Josephson-coupled rotors on a graph of five sites and five bonds

Each site has an angle θᵢ of period 2π, with Lᵢ = −i∂/∂θᵢ and θᵢⱼ = θᵢ − θⱼ. Enclose the lowest eigenvalue E₀ of
  (a) H = 2L₁² + 2L₂² + L₃² + L₄² + 2L₅² − 40 cos θ₁₂ − 40 cos θ₁₃ − 40 cos θ₂₃ − 30 cos θ₃₄ − 6 cos θ₄₅
  (b) H = L₁² + L₂² + 2L₃² + L₄² + L₅² − 30 cos θ₁₂ − 16 cos θ₁₃ − 16 cos θ₂₃ − 6 cos θ₃₄ − 6 cos θ₄₅
  (c) H = L₁² + L₂² + L₃² + L₄² + 2L₅² − 6 cos θ₁₂ − 6 cos θ₁₃ − 6 cos θ₂₃ − 8 cos θ₃₄ − 30 cos θ₄₅
  (d) H = 3L₁² + 3L₂² + L₃² + 3L₄² + L₅² − 20 cos θ₁₂ − 60 cos θ₁₃ − 60 cos θ₂₃ − 20 cos θ₃₄ − 30 cos θ₄₅

Bounds are rounded outwards (lower ones down, upper ones up). Percentages come from the rounded numbers as printed.

(a) For positive ψ, the least value of Hψ/ψ is a lower bound (Barta). Take ln ψ = (3/2) cos θ₁₂ + (3/2) cos θ₁₃ + (3/2) cos θ₂₃ + 2 cos θ₃₄ + (1/2) cos θ₄₅. With aᵢⱼ for its coefficients and sᵢ = Σⱼ aᵢⱼ, Lᵢ²ψ/ψ = Σⱼ aᵢⱼ cos θᵢⱼ − (Σⱼ aᵢⱼ sin θᵢⱼ)², and by Cauchy–Schwarz the square is at most sᵢΣⱼ aᵢⱼ sin²θᵢⱼ. The sites have s = 3, 3, 5, 5/2, 1/2. For H = Σ CᵢLᵢ² − Σ Jᵢⱼ cos θᵢⱼ, a bond with cosine c then contributes at least −aᵢⱼ(Cᵢsᵢ + Cⱼsⱼ)(1 − c²) − [Jᵢⱼ − aᵢⱼ(Cᵢ + Cⱼ)]c:
  1–2: −18(1 − c²) − 34c ≥ −613/18, at c = 17/18
  1–3, 2–3: −(33/2)(1 − c²) − (71/2)c ≥ −71/2, at c = 1
  3–4: −15(1 − c²) − 26c ≥ −394/15, at c = 13/15
  4–5: −(7/4)(1 − c²) − (9/2)c ≥ −9/2, at c = 1
Adding the minima, E₀ ≥ −6112/45 ≥ −135.8223.

For an upper bound, take cos¹²(θ₁₂/2) cos¹⁴(θ₁₃/2) cos¹⁰(θ₃₄/2) cos⁴(θ₄₅/2). These bonds form a tree, so their angles are independent. A power n has ⟨cos θ⟩ = n/(n + 1), and adds n²/(8n − 4) to ⟨L²⟩ at each end. A bond outside the tree has the product of these means along its path, as the sines average to 0. So ⟨H⟩ = 4·(36/23) + 3·(49/27) + 2·(25/19) + 3·(4/7) − 40·(12/13) − 40·(14/15) − 40·(12/13)·(14/15) − 30·(10/11) − 6·(4/5) ≤ −124.7394.

Hence −135.8223 ≤ E₀ ≤ −124.7394, a gap of 35% of the trial energy's height above the classical minimum (156 − 124.7394 = 31.2606).

(b) Take ln ψ = 2 cos θ₁₂ + cos θ₁₃ + cos θ₂₃ + (1/2) cos θ₃₄ + cos θ₄₅. The sites have s = 3, 3, 5/2, 3/2, 1. The bonds give
  1–2: −12(1 − c²) − 26c ≥ −26, at c = 1
  1–3, 2–3: −8(1 − c²) − 13c ≥ −425/32, at c = 13/16
  3–4: −(13/4)(1 − c²) − (9/2)c ≥ −125/26, at c = 9/13
  4–5: −(5/2)(1 − c²) − 4c ≥ −41/10, at c = 4/5
Adding the minima, E₀ ≥ −61.4702.

For an upper bound, take cos¹²(θ₁₂/2) cos⁸(θ₁₃/2) cos⁴(θ₃₄/2) cos⁴(θ₄₅/2). So ⟨H⟩ = 2·(36/23) + 3·(16/15) + 3·(4/7) + 2·(4/7) − 30·(12/13) − 16·(8/9) − 16·(12/13)·(8/9) − 6·(4/5) − 6·(4/5) ≤ −55.4551.

Hence −61.4702 ≤ E₀ ≤ −55.4551, a gap of 32% of the trial energy's height above the classical minimum (74 − 55.4551 = 18.5449).

(c) Take ln ψ = cos θ₁₂ + (1/2) cos θ₁₃ + (1/2) cos θ₂₃ + (1/2) cos θ₃₄ + 2 cos θ₄₅. The sites have s = 3/2, 3/2, 3/2, 5/2, 2. The bonds give
  1–2: −3(1 − c²) − 4c ≥ −13/3, at c = 2/3
  1–3, 2–3: −(3/2)(1 − c²) − 5c ≥ −5, at c = 1
  3–4: −2(1 − c²) − 7c ≥ −7, at c = 1
  4–5: −13(1 − c²) − 24c ≥ −313/13, at c = 12/13
Adding the minima, E₀ ≥ −1771/39 ≥ −45.4103.

For an upper bound, take cos⁶(θ₁₂/2) cos⁶(θ₁₃/2) cos⁴(θ₃₄/2) cos⁸(θ₄₅/2). So ⟨H⟩ = 2·(9/11) + 2·(9/11) + 2·(4/7) + 3·(16/15) − 6·(6/7) − 6·(6/7) − 6·(6/7)·(6/7) − 8·(4/5) − 30·(8/9) ≤ −40.1449.

Hence −45.4103 ≤ E₀ ≤ −40.1449, a gap of 33% of the trial energy's height above the classical minimum (56 − 40.1449 = 15.8551).

(d) Take ln ψ = (1/2) cos θ₁₂ + 2 cos θ₁₃ + 2 cos θ₂₃ + cos θ₃₄ + (3/2) cos θ₄₅. The sites have s = 5/2, 5/2, 5, 5/2, 3/2. The bonds give
  1–2: −(15/2)(1 − c²) − 17c ≥ −17, at c = 1
  1–3, 2–3: −25(1 − c²) − 52c ≥ −52, at c = 1
  3–4: −(25/2)(1 − c²) − 16c ≥ −881/50, at c = 16/25
  4–5: −(27/2)(1 − c²) − 24c ≥ −145/6, at c = 8/9
Adding the minima, E₀ ≥ −162.7867.

For an upper bound, take cos¹²(θ₁₃/2) cos¹²(θ₂₃/2) cos⁶(θ₃₄/2) cos⁶(θ₄₅/2). So ⟨H⟩ = 4·(36/23) + 4·(36/23) + 4·(9/11) + 4·(9/11) − 20·(12/13)·(12/13) − 60·(12/13) − 60·(12/13) − 20·(6/7) − 30·(6/7) ≤ −151.6006.

Hence −162.7867 ≤ E₀ ≤ −151.6006, a gap of 29% of the trial energy's height above the classical minimum (190 − 151.6006 = 38.3994).